The three lowest ³D° levels of Li⁺, with all forces screened at κ = 0.01

Two electrons move in continuous space around a fixed nucleus of charge 3. In atomic units,
H = p₁²/2 + p₂²/2 − 3exp(−0.01r₁)/r₁ − 3exp(−0.01r₂)/r₂ + exp(−0.01r₁₂)/r₁₂.
The ³D° sector has L = 2, odd parity and antisymmetry in the positions of 1 and 2. It has no s orbitals, so its continuum starts at E∞, the screened 2p energy of Li²⁺. Enclose its lowest levels E₁ ≤ E₂ ≤ E₃, relative to the binding energies Bₖ = E∞ − Eₖ, taking the bound on E₄ from a homotopy.

Bounds and the final ranges are rounded outwards (lower ends down, upper ends up), but Ritz values along the path to the nearest. Gaps, shortfalls and margins come from the printed numbers, unless stated otherwise.

The start. Dropping exp(−0.01r₁₂)/r₁₂ leaves H(0), two electrons in −3exp(−0.01r)/r. Counting nodes in interval arithmetic gives −1.0952483593 ≤ E∞ ≤ −1.0952483591. Every other orbital with l ≥ 1 lies above −0.48, and twice that exceeds E∞, so below E∞ one electron stays in 2p. Screening raises a level by between 0 and 0.03:
orbital | Coulomb | screened ≥ | Coulomb + 0.03
3d | −0.50000 | −0.47053 | −0.47000
4d | −0.28125 | −0.25228 | −0.25125
5d | −0.18000 | −0.15167 | −0.15000
6d | −0.12500 | −0.09741 | −0.09500
7d | −0.09184 | −0.06510 | −0.06184
8d | −0.07031 | −0.04452 | −0.04031
9d | −0.05556 | −0.03079 | −0.02556
10d | −0.04500 | −0.02132 | −0.01500
11d | −0.03719 | −0.01466 | −0.00719
12d | −0.03125 | −0.00992 | −0.00125
Adding E∞, the lowest ³D° levels of H(0) are at least −1.56578 (2p3d), −1.34753 (2p4d), −1.24692 (2p5d), −1.19266 (2p6d), −1.16035 (2p7d), −1.13977 (2p8d), −1.12604 (2p9d), −1.11657 (2p10d), −1.10991 (2p11d) and −1.10517 (2p12d).

The homotopy. H(t) = H(0) + t exp(−0.01r₁₂)/r₁₂ increases with t, so a lower bound on a level holds for all later t. Each step picks a t at which level j is still under the known bound ρ on level j + 1, and bounds level j by Temple's inequality, Eⱼ ≥ ⟨H⟩ − σ²/(ρ − ⟨H⟩), for a function of 174 terms with variance σ². It starts from H(0)'s level 8, and rounds each bound down:
t | known | ⟨H(t)⟩ | σ² | new
0.38 | E₈ ≥ −1.11657 | −1.116778 | 3.02e-8 | E₇ ≥ −1.11693
0.735 | E₇ ≥ −1.11693 | −1.117186 | 5.54e-8 | E₆ ≥ −1.11741
1 | E₆ ≥ −1.11741 | −1.119870 | 6.13e-8 | E₅ ≥ −1.1199
1 | E₅ ≥ −1.1199 | −1.133897 | 4.76e-6 | E₄ ≥ −1.13424
So the index falls from 8 to 4, and that level's Ritz value at t = 1 is −1.13423.

The lowest Ritz values along the path, in the homotopy's space of 174 terms:
t | E₁ | E₂ | E₃ | E₄ | E₅
0 | −1.56577 | −1.34752 | −1.24690 | −1.19265 | −1.16034
0.25 | −1.49269 | −1.30702 | −1.22165 | −1.17575 | −1.14851
0.5 | −1.42529 | −1.26971 | −1.19850 | −1.16036 | −1.13780
0.75 | −1.36365 | −1.23571 | −1.17753 | −1.14650 | −1.12825
1 | −1.30784 | −1.20513 | −1.15880 | −1.13423 | −1.11987

Temple and Lehmann. Take the bound on E₄ as ρ = −1.13424. No level lies between E₃ and ρ, so (H − E₃)(H + 1.13424) ≥ 0. Any ψ with ⟨H⟩ < −1.13424 and variance σ² then gives E₃ ≥ ⟨H⟩ − σ²/(−1.13424 − ⟨H⟩). Temple's bound uses the third Rayleigh–Ritz function, and Lehmann's the function that maximizes the right-hand side, among
ψ = [Aw₂P(Ω) + Aw₁P(Ω − 2)] exp(−1.5r₁ − 0.52r₂) + Aw₂P(Ω − 2) exp(−2.2r₁ − 2.2r₂) − (1 ↔ 2),
where wⱼ = xⱼ + iyⱼ, A = w₁z₂ − z₁w₂, and each P(n) is any polynomial of degree n in r₁, r₂, r₁₂ (absent for n < 0). The table gives the Ritz upper bound, that function's variance, the two lower bounds, and the gap from Lehmann to Ritz.
Ω | terms | Ritz | σ² | Temple | Lehmann | gap/B₃ | seconds
1 | 4 | −0.428 | 0.225 | – | – | – | 0.1
2 | 12 | −1.1408 | 0.00645 | −2.13 | −1.210 | 1.1 | 0.5
3 | 28 | −1.1568 | 9.36e-4 | −1.199 | −1.169 | 0.19 | 0.9
4 | 55 | −1.15861 | 1.655e-4 | −1.1655 | −1.15959 | 0.015 | 2
5 | 96 | −1.158789 | 1.44e-5 | −1.15938 | −1.158865 | 0.0012 | 3
6 | 154 | −1.1588007 | 1.20e-6 | −1.158850 | −1.1588057 | 7.9e-5 | 6
Up to Ω = 1 the Ritz value exceeds −1.13424, so no lower bound is given. Interval arithmetic certifies −1.1588057 ≤ E₃ ≤ −1.1588007, and the upper bound gives the scale B₃ ≈ 0.06355.

A certificate of 10 terms:
ψ = (1 + 0.13r₁₂ − 0.07r₂² − 0.032r₂r₁₂ + 0.0057r₂³ + 0.0017r₂²r₁₂) Aw₂ exp(−1.5r₁ − 0.52r₂) + (0.14 − 0.031r₂ + 0.013r₁₂) Aw₁ exp(−1.5r₁ − 0.52r₂) + (1.5r₁₂) Aw₂ exp(−2.2r₁ − 2.2r₂) − (1 ↔ 2)
has ⟨H⟩ ≈ −1.1566 and σ² ≈ 3.28e-4. Subtracting 3.28e-4/0.02236 gives E₃ ≥ −1.172, which is 0.21 B₃ short of the upper bound. Refitting without each term in turn, with unrounded coefficients, multiplies the shortfall by 3.1, 2.1, 3.7, 1.9, 4.0, 1.7, 1.5, 1.3, 1.1, 1.4.

What mattered for E₃. With the space at Ω = 5 restricted in one way at a time, the unrounded bounds lie this far from the unrounded Ritz value at Ω = 6, in units of B₃:
restriction | terms | Ritz above | Lehmann below
full space | 96 | 1.8e-4 | 0.0010
without exp(−2.2r₁ − 2.2r₂) | 76 | 3.9e-4 | 0.0072
no r₁₂ in P | 41 | 0.0058 | 0.11
even powers of r₁₂ in P | 60 | 9.6e-4 | 0.064
P linear in r₁₂ | 68 | 2.0e-4 | 0.0043
P quadratic in r₁₂ | 84 | 1.8e-4 | 0.0011
only the factor Aw₂ | 76 | 2.3e-4 | 0.0021

Level 2. The lower bound on E₃, rounded down, now serves as ρ = −1.1589, with
ψ = [Aw₂P(Ω) + Aw₁P(Ω − 2)] exp(−1.5r₁ − 0.65r₂) + Aw₂P(Ω − 2) exp(−2.2r₁ − 2.2r₂) − (1 ↔ 2).
Ω | terms | Ritz | σ² | Temple | Lehmann | gap/B₂ | seconds
1 | 4 | −1.187 | 0.00638 | −1.42 | −1.31 | 1.1 | 0.07
2 | 12 | −1.203 | 9.30e-4 | −1.225 | −1.216 | 0.12 | 0.4
3 | 28 | −1.20502 | 1.35e-4 | −1.2080 | −1.20598 | 0.0087 | 0.7
4 | 55 | −1.205129 | 9.27e-6 | −1.20533 | −1.205212 | 7.6e-4 | 1
5 | 96 | −1.2051337 | 6.80e-7 | −1.205149 | −1.2051393 | 5.1e-5 | 2
6 | 154 | −1.205133906 | 2.63e-8 | −1.20513448 | −1.20513418 | 2.5e-6 | 5
So −1.20513418 ≤ E₂ ≤ −1.205133906, and the upper bound gives the scale B₂ ≈ 0.1099.

A certificate of 9 terms:
ψ = (1 − 0.26r₂ + 0.093r₁₂ + 0.048r₂² − 0.0064r₁r₂ − 0.016r₂r₁₂ + 0.0051r₁r₁₂ − 0.0054r₂³ + 0.00017r₁r₂²) Aw₂ exp(−1.5r₁ − 0.65r₂) − (1 ↔ 2)
has ⟨H⟩ ≈ −1.20434 and σ² ≈ 2.95e-4. Subtracting 2.95e-4/0.04544 gives E₂ ≥ −1.2109, which is 0.052 B₂ short of the upper bound. Refitted without each term in turn, the shortfall grows by factors of 4.8, 2.0, 2.7, 1.6, 1.1, 2.7, 1.1, 2.7, 1.0.

Uncertified moments of three trial functions for E₂, where a cusp is the mean logarithmic slope of ψ/A at contact:
function | Ritz, Ω = 2 | Lehmann, Ω = 2 | Ritz, Ω = 6
⟨r₁⟩ = ⟨r₂⟩ | 5.507 | 5.410 | 5.932
⟨r₁₂⟩ | 9.529 | 9.340 | 10.36
⟨1/r₁₂⟩ | 0.1344 | 0.1378 | 0.1248
cusp in r₁ (Kato's value: −1.5) | −1.510 | −1.504 | −1.500

Level 1. The lower bound on E₂, rounded down, now serves as ρ = −1.206, with
ψ = [Aw₂P(Ω) + Aw₁P(Ω − 2)] exp(−1.5r₁ − 0.87r₂) + Aw₂P(Ω − 2) exp(−2.2r₁ − 2.2r₂) − (1 ↔ 2).
Ω | terms | Ritz | σ² | Temple | Lehmann | gap/B₁ | seconds
0 | 1 | −1.29 | 0.00991 | −1.41 | −1.41 | 0.56 | 0.05
1 | 4 | −1.306 | 0.00123 | −1.319 | −1.318 | 0.056 | 0.1
2 | 12 | −1.30779 | 9.22e-5 | −1.30870 | −1.30829 | 0.0024 | 0.4
3 | 28 | −1.3078405 | 8.93e-6 | −1.307929 | −1.307897 | 2.7e-4 | 0.8
4 | 55 | −1.30784266 | 8.44e-7 | −1.3078510 | −1.3078487 | 2.8e-5 | 1
5 | 96 | −1.307842777 | 8.70e-8 | −1.30784364 | −1.30784337 | 2.8e-6 | 3
So −1.30784337 ≤ E₁ ≤ −1.307842777, and the upper bound gives the scale B₁ ≈ 0.2126.

A certificate of 8 terms:
ψ = (1 + 0.19r₁₂ + 0.041r₂² − 0.034r₁r₂ − 0.019r₂r₁₂ + 0.033r₁r₁₂ − 0.013r₁₂² + 0.0016r₂r₁₂²) Aw₂ exp(−1.5r₁ − 0.87r₂) − (1 ↔ 2)
has ⟨H⟩ ≈ −1.307782 and σ² ≈ 3.88e-5. Subtracting 3.88e-5/0.101782 gives E₁ ≥ −1.30817, which is 0.0015 B₁ short of the upper bound. Refitted without each term in turn, the shortfall grows by factors of 71, 12, 15, 11, 1.7, 11, 2.4, 2.0.

Where the slack in E₁ is. By quadrature, each range of the larger distance holds these shares of the Ritz function's probability and variance:
max(r₁, r₂) | probability at Ω = 4 | σ² at Ω = 2 | σ² at Ω = 4
below 0.7 | < 0.1% | 3.4% | 2.9%
0.7 to 2 | 1.8% | 53.2% | 42.7%
2 to 5 | 52.9% | 30.2% | 45.7%
5 to 10 | 43.7% | 9.4% | 6.7%
above 10 | 1.6% | 3.8% | 2.0%

What the starting level buys:
start at t = 0 | steps in t | E₄ ≥ | margin over E₃'s upper bound, in B₃
E₄ ≥ −1.19266 | none | −1.19266 | too low
E₅ ≥ −1.16035 | 0.495 | −1.16106 | too low
E₆ ≥ −1.13977 | 0.445, 0.865 | −1.141 | 0.28
E₇ ≥ −1.12604 | 0.41, 0.79, 1 | −1.13425 | 0.39
E₈ ≥ −1.11657 | 0.38, 0.735, 1, 1 | −1.13424 | 0.39
E₉ ≥ −1.10991 | 0.36, 0.69, 1, 1, 1 | −1.13424 | 0.39
E₁₀ ≥ −1.10517 | 0.34, 0.655, 0.95, 1, 1, 1 | −1.13424 | 0.39

What follows. One unit of energy is about 27.211 eV, and the approximate values come from the lower ends. The last 2 columns show how far each lower bound falls short of the best upper one, divided by that level's scale.
k | Bₖ | ≈ Bₖ in eV | H(0) | Lehmann
1 | 0.212594417 to 0.212595011 | 5.78 | 1.2 | 2.8e-6
2 | 0.109885546 to 0.109885821 | 2.99 | 1.3 | 2.5e-6
3 | 0.0635523 to 0.0635574 | 1.73 | 1.4 | 7.9e-5
The fourth ³D° level is bound by at most 0.039.